A one-dimensional mixture of four Bose gases and one Fermi gas with contact repulsion

Spinless particles fill an infinite line, with ħ = 1, total density 1 and pair potentials λc δ(x − x′). We bound the ground-state energy per particle, E, at λ = 0.02, 0.1, 1 and 2.

Species | Density | Mass | c with A | c with B | c with C | c with D | c with E
A (boson) | 0.1 | 1 | 4 | 6 | 2 | 1 | 0
B (boson) | 0.4 | 1 | 6 | 4 | 2 | 5 | 3
C (boson) | 0.1 | 1 | 2 | 2 | 2 | 2 | 2
D (boson) | 0.1 | 1 | 1 | 5 | 2 | 8 | 4
E (fermion) | 0.3 | 1 | 0 | 3 | 2 | 4 | –

Bounds on E and e(γ) are rounded outwards (lower ones down, upper ones up). Gaps come from the printed numbers.

A Lieb–Liniger gas of density n, inverse mass μ and coupling g has the energy density μn³e(γ)/2, with γ = g/(μn). Here e rises from γ at weak coupling to π²/3, and is enclosed from its integral equation, at the unrounded γ. The lowest state of any symmetry is bosonic, so this is a lower bound for any set of species that share μ and g. Split H into such pieces, where the μ's of those that hold a species add to at most its 1/mass, and the g's of those that hold a pair to at most its λc. The pieces' energies add to a lower bound. Like fermions never meet, so their coupling counts as ∞.

λ | Piece | n | μ | g | γ | e(γ) ≥ | Energy
0.02 | BCDE | 0.9 | 0.053 | 0.04 | 0.839 | 0.5574 | 0.01077
0.02 | ABD | 0.6 | 0.58 | 0.02 | 0.0575 | 0.05183 | 0.00325
0.02 | BDE | 0.8 | 0.023 | 0.02 | 1.09 | 0.6809 | 0.00401
0.02 | DE | 0.4 | 0.0063 | 0.02 | 7.94 | 2.140 | 0.00043
0.02 | A | 0.1 | 0.42 | 0.06 | 1.43 | 0.8327 | 0.00017
0.02 | D | 0.1 | 0.3377 | 0.06 | 1.78 | 0.9700 | 0.00016
0.02 | E | 0.3 | 0.9177 | ∞ | ∞ | 3.289 | 0.04075
So E ≥ 0.0595. Unused coupling: AB 0.1, AC 0.04, BD 0.02.
0.1 | BCDE | 0.9 | 0.25 | 0.2 | 0.889 | 0.5835 | 0.0532
0.1 | ABD | 0.6 | 0.61 | 0.1 | 0.273 | 0.2174 | 0.0143
0.1 | BDE | 0.8 | 0.11 | 0.1 | 1.14 | 0.7041 | 0.0198
0.1 | DE | 0.4 | 0.0292 | 0.1 | 8.56 | 2.197 | 0.0021
0.1 | A | 0.1 | 0.39 | 0.3 | 7.69 | 2.116 | 0.0004
0.1 | D | 0.1 | 0.0008 | 0.3 | 3750 | 3.286 | 1×10⁻⁶
0.1 | E | 0.3 | 0.6108 | ∞ | ∞ | 3.289 | 0.0271
So E ≥ 0.116. Unused coupling: AB 0.5, AC 0.2, BD 0.1.
1 | BCDE | 0.9 | 0.63 | 2 | 3.53 | 1.481 | 0.3401
1 | ABD | 0.6 | 0.13 | 1 | 12.8 | 2.477 | 0.0348
1 | BDE | 0.8 | 0.237 | 1 | 5.27 | 1.812 | 0.1099
1 | A | 0.1 | 0.87 | 3 | 34.5 | 2.940 | 0.0013
1 | D | 0.1 | 0.003 | 4 | 13300 | 3.288 | 5×10⁻⁶
1 | E | 0.3 | 0.133 | ∞ | ∞ | 3.289 | 0.0059
So E ≥ 0.492. Unused coupling: AB 5, AC 2, BD 1, DE 1.
2 | BCDE | 0.9 | 0.73 | 4 | 6.09 | 1.930 | 0.5135
2 | BDE | 0.8 | 0.268 | 2 | 9.33 | 2.260 | 0.1551
2 | A | 0.1 | 1 | 8 | 80.0 | 3.131 | 0.0016
2 | B | 0.4 | 0.002 | 2 | 2500 | 3.284 | 0.0002
2 | D | 0.1 | 0.002 | 10 | 50000 | 3.288 | 3×10⁻⁶
2 | E | 0.3 | 0.002 | ∞ | ∞ | 3.289 | 0.0001
So E ≥ 0.670. Unused coupling: AB 12, AC 4, AD 2, BD 4, DE 2.

From above, a group of species shares one Lieb–Liniger wavefunction, with μ averaged over its particles and g over its pairs. Groups that overlap are independent, and add the mean field λc n n′ for each two of their species. Separate domains divide the line; n is then the density inside one, and its energy is weighted by its share.

λ | Group | Domain (share) | n | μ | g | γ | e(γ) ≤ | Energy
0.02 | ABD | 1 (1) | 0.6 | 1 | 83/900 | 0.154 | 0.1297 | 0.01401
0.02 | C | 1 (1) | 0.1 | 1 | 0.04 | 0.400 | 0.3030 | 0.00015
0.02 | E | 1 (1) | 0.3 | 1 | ∞ | ∞ | 3.290 | 0.04442
Mean field adds 0.01320, so E ≤ 0.0718.
0.1 | ABD | 1 (1) | 0.6 | 1 | 83/180 | 0.769 | 0.5203 | 0.0562
0.1 | C | 1 (1) | 0.1 | 1 | 0.2 | 2.00 | 1.051 | 0.0005
0.1 | E | 1 (1) | 0.3 | 1 | ∞ | ∞ | 3.290 | 0.0444
Mean field adds 0.0660, so E ≤ 0.168.
1 | A | 1 (0.42) | 5/21 | 1 | 4 | 16.8 | 2.636 | 0.0075
1 | E | 1 (0.42) | 5/7 | 1 | ∞ | ∞ | 3.290 | 0.2518
1 | BC | 2 (0.46) | 25/23 | 1 | 3.28 | 3.02 | 1.357 | 0.4008
1 | D | 3 (0.12) | 5/6 | 1 | 8 | 9.60 | 2.282 | 0.0792
So E ≤ 0.740.
2 | A | 1 (0.39) | 10/39 | 1 | 8 | 31.2 | 2.908 | 0.0096
2 | E | 1 (0.39) | 10/13 | 1 | ∞ | ∞ | 3.290 | 0.2920
2 | BC | 2 (0.5) | 1 | 1 | 6.56 | 6.56 | 1.991 | 0.4978
2 | D | 3 (0.11) | 10/11 | 1 | 16 | 17.6 | 2.661 | 0.1100
So E ≤ 0.910.

Method | λ = 0.02 | λ = 0.1 | λ = 1 | λ = 2
E ≥, pieces of one species (0.05 s per λ) | 0.0505 | 0.067 | 0.122 | 0.136
E ≥, pieces of up to two species (0.2 s) | 0.0543 | 0.090 | 0.311 | 0.395
E ≥, pieces of up to three species (0.3 s) | 0.0578 | 0.108 | 0.430 | 0.559
E ≥, pieces of up to four species (0.3 s) | 0.0595 | 0.116 | 0.492 | 0.670
E ≥, pieces of up to five species (0.3 s) | 0.0595 | 0.116 | 0.492 | 0.670
E ≤, all independent | 0.0728 | 0.179 | 1.233 | 2.357
E ≤, one group | 1.6450 | 1.645 | 1.645 | 1.645
E ≤, all apart | 0.1525 | 0.324 | 0.961 | 1.197
E ≤, best grouping | 0.0718 | 0.168 | 0.740 | 0.910
best gap/upper bound | 17% | 31% | 34% | 26%